Gap of a frustration-free condensate with 5 modes

N bosons with annihilators a, b, c, d, e have the Hamiltonian H/N, where H = 2B₁†B₁ + B₂†B₂ + B₃†B₃ + 3B₄†B₄ + 3B₅†B₅ + 3B₆†B₆ and
B₁ = 2ac − b²
B₂ = 4ad − bc
B₃ = 2ae − bd
B₄ = 2bd − c²
B₅ = be − cd
B₆ = ce − 2d²
Bound the least nonzero level Δ as N → ∞.

All bounds are rounded outwards (lower ones down, upper ones up). The percentage width comes from the printed bounds.

H is a sum of positive terms hᵢⱼ, one for each pair of particles. On monomials in the creation operators it acts by differentiation, and is an integer matrix. It conserves n(b) + 2n(c) + 3n(d) + 4n(e). Two particles: H = [[8,−8], [−4,4]] on ac,b²; H = [[16,−4], [−4,1]] on ad,bc; H = [[4,−2,0], [−2,13,−12], [0,−6,6]] on ae,bd,c²; H = [[3,−3], [−3,3]] on be,cd; H = [[3,−12], [−6,24]] on ce,d²; and H = 0 on any other pair. So a pair term has norm 27.

Upper bounds. A condensate φ on which every B vanishes has zero energy. Move one boson to an eigenvector of the weighted sum of ∇B∇Bᵀ/|φ|². That state is an eigenstate of H/N up to an error of order 1/√N, so each nonzero eigenvalue x is at least Δ. For example, by amplitudes a:b:c:d:e,
1:0:0:0:0 has [[0,0,0,0,0], [0,0,0,0,0], [0,0,8,0,0], [0,0,0,16,0], [0,0,0,0,4]], x²(x − 4)(x − 8)(x − 16) = 0, so Δ ≤ 4.
0:0:0:0:1 has [[4,0,0,0,0], [0,3,0,0,0], [0,0,3,0,0], [0,0,0,0,0], [0,0,0,0,0]], x²(x − 3)²(x − 4) = 0, so Δ ≤ 3.
16:16:8:2:1 has [[580,−1092,896,480,64], [−1092,2167,−2118,−120,−16], [896,−2118,3087,−2536,−72], [480,−120,−2536,7808,−1088], [64,−16,−72,−1088,1984]]/581, so Δ ≤ 3.234.
1:2:2:1:1 has [[52,−42,8,12,4], [−42,52,−39,12,4], [8,−39,66,−62,0], [12,12,−62,128,−40], [4,4,0,−40,28]]/11, x²(1331x³ − 39446x² + 336149x − 780952) = 0, so Δ ≤ 3.802.
1:4:8:8:16 has [[2560,−768,−64,0,64], [−768,1792,−1152,0,176], [−64,−1152,1752,−1744,288], [0,0,−1744,3488,−872], [64,176,288,−872,244]]/401, so Δ ≤ 4.690.

Lower bounds. H² sums products of pair terms that coincide (≥ 0), share one particle (T) or are disjoint (R ≥ 0). If T + tR ≥ κH for n particles and some fixed t, averaging over the n-subsets of N particles gives T + tR(n − 3)/(N − 3) ≥ κH(N − 2)/(n − 2). For large N the left side is at most H², so Δ ≥ κ/(n − 2). For n = 3, κ is the least generalized eigenvalue away from the zero mode. On the classes of connected states on which H acts:
a²c,ab²: H = [[16,−8], [−8,4]], T = [[128,−64], [−64,32]], κ = 8
a²d,abc,b³: H = [[32,−4,0], [−8,9,−24], [0,−4,12]], T = [[512,−96,96], [−192,96,−216], [32,−36,96]], κ² − 24κ + 120 = 0, κ = 12 − 2√6
a²e,abd,ac²,b²c: H = [[8,−2,0,0], [−4,29,−12,−8], [0,−6,22,−8], [0,−4,−8,6]], T = [[32,−40,0,16], [−80,436,−320,−48], [0,−160,320,−80], [16,−24,−80,50]], 17κ³ − 503κ² + 3964κ − 7040 = 0, κ = 2.505
abe,acd,b²d,bc²: H = [[7,−3,−4,0], [−3,27,−8,−8], [−2,−4,30,−12], [0,−4,−12,8]], T = [[28,−68,−56,48], [−68,416,−252,−48], [−28,−126,546,−196], [24,−24,−196,98]], 152κ³ − 5161κ² + 44847κ − 41692 = 0, κ = 1.053
ace,ad²,b²e,bcd,c³: H = [[15,−12,−8,−2,0], [−6,56,0,−4,0], [−4,0,10,−3,0], [−2,−8,−6,17,−36], [0,0,0,−6,18]], T = [[136,−512,−92,42,0], [−256,2048,72,−212,144], [−46,72,66,−55,108], [42,−424,−110,279,−576], [0,48,36,−96,216]], 46κ⁴ − 2683κ³ + 40515κ² − 165010κ + 26712 = 0, κ = 0.1688
ade,bce,bd²,c²d: H = [[20,−4,−4,0], [−4,7,−12,−6], [−2,−6,50,−12], [0,−3,−12,12]], T = [[132,−16,−164,48], [−16,39,−272,66], [−82,−136,1586,−480], [24,33,−480,162]], 47κ³ − 1904κ² + 12775κ − 17058 = 0, κ = 1.793
ae²,bde,c²e,cd²: H = [[8,−2,0,0], [−4,16,−12,−6], [0,−6,12,−12], [0,−3,−12,30]], T = [[32,−14,0,12], [−28,91,−36,−96], [0,−18,90,−144], [12,−48,−144,378]], 2κ³ − 43κ² + 261κ − 477 = 0, κ = 3.649
be²,cde,d³: H = [[6,−3,0], [−6,6,−36], [0,−6,72]], T = [[18,−18,108], [−36,171,−1836], [36,−306,3456]], κ² − 51κ + 135 = 0, κ = (51 − 3√229)/2
ce²,d²e: H = [[6,−12], [−12,24]], T = [[18,−36], [−36,72]], κ = 3
So Δ ≥ 0.168.
For n = 4, t = 1, κ is the least generalized eigenvalue away from the zero mode. On the worst class of connected states on which H acts:
a²de,abce,abd²,ac²d,b³e,b²cd,bc³: H = [[40,−4,−4,0,0,0,0], [−8,19,−12,−6,−24,−4,0], [−4,−6,82,−12,0,−8,0], [0,−3,−12,44,0,−8,−12], [0,−4,0,0,21,−3,0], [0,−2,−8,−8,−9,35,−36], [0,0,0,−4,0,−12,21]], T + R = [[1064,−144,−372,48,96,48,0], [−288,355,−752,−166,−636,68,144], [−372,−376,5338,−1184,216,−680,432], [48,−83,−1184,1602,144,−284,−288], [32,−106,72,48,366,−134,108], [48,34,−680,−284,−402,1230,−1236], [0,24,144,−96,108,−412,546]], κ = 2.358
So Δ ≥ 1.17.

Lower bounds on Δ as n grows. Knabe's version uses only the n-particle gap ε and the pair term's norm, and the other columns are κ/(n − 2):
n | largest matrix | gap ε of H ≥ | Knabe (ε − 27)/(n − 2) | t = 0 | t = 1 | t = 100 | seconds
3 | 5 | 7.014 | none | 0.168 | 0.168 | 0.168 | 0.06
4 | 8 | 10.01 | none | 1.14 | 1.17 | 1.27 | 0.09
5 | 12 | 13.1 | none | 1.63 | 1.69 | 1.80 | 0.1
7 | 24 | 19.36 | none | 2.12 | 2.20 | 2.31 | 0.3
10 | 55 | 28.81 | 0.226 | 2.46 | 2.53 | 2.61 | 0.5
15 | 150 | 43.27 | 1.25 | 2.69 | 2.75 | 2.81 | 2

So 2.81 ≤ Δ ≤ 3, a width of 6.3% of the upper bound. A worst state (uncertified) at n = 15, t = 100 has mean composition ≈0:6:≈0:1:93%, against 0:0:0:0:100% for the best condensate above.